Onsager's bound for 36 line charges in a round harmonic trap

36 classical line charges (or point vortices) move in a plane: 30 of kind A (charge q = 2, stiffness s = 1) and 6 of kind B (charge q = 1, stiffness s = 4). A pair at distance r has the energy −qq′ ln r, and the trap gives each particle qsρ²/2, where ρ is its distance from the centre. Enclose the lowest energy E₀.

Bounds are rounded outwards (lower ones down, upper ones up). Percentage gaps come from the printed bounds.

Onsager's idea is to smear each charge over a disc of radius a. By Newton's theorem that can only lower the repulsions, and it adds the self-energy q²(1/8 − ½ ln a). The result is a charged fluid, whose energy is convex in its density, so it can't lie below the fluid's equilibrium.

The fluid. A layer that encloses the charge y balances at ρ² = y/s, and adds (y/2)(1 − ln(y/s)) per unit charge, whose integral is y²(3/8 − ¼ ln(y/s)). Stiffer kinds lie inside, with empty gaps between them.
kind | y | ρ | energy
B | 0 to 6 | 0 to 1.225 | 9.85
A | 6 to 66 | 2.449 to 8.124 | −2926.41
The total is −2916.56.

Smearing also raises a particle's trap energy by (1/4)qsa². The two costs are least at a² = q/s, when the disc has the fluid's density, and then total q²(3/8 − ½ ln a). The table uses the unrounded a.
kind | a | cost each | cost in all
A | 1.4142 | 0.80685 | 24.21
B | 0.5 | 0.72157 | 4.33
Subtracting 28.54 gives E₀ ≥ −2945.10.

The best of 300 numerical descents gives −2945.10 ≤ E₀ ≤ −2943.58. Its particles lie at these ρ:
kind | fluid | crystal | 2a | median distance to the nearest particle of any kind
A | 2.45–8.12 | 6 at 3.61–3.62, 6 at 4.62, 6 at 6.52–6.53, 12 at 7.00 | 2.83 | 2.30
B | 0.00–1.22 | 1 at 0.001, 5 at 0.87 | 1.00 | 0.87

Overlapping discs account for 18.5% of the gap (uncertified, from unrounded values): 42 AA pairs within 2.83, the closest at 2.30 (18.2%) and 5 BB pairs within 1.00, the closest at 0.87 (0.3%). The rest is the smeared crystal's energy above the fluid's. Relative to Σq² = 126, the gap is 1.2%. Other shapes, each at its best size, do no better:
smearing | lower bound | gap
hollow rings | −2951.18 | 6.0%
Gaussian clouds | −2947.53 | 3.1%
discs of one radius, 1.225 | −2951.04 | 5.9%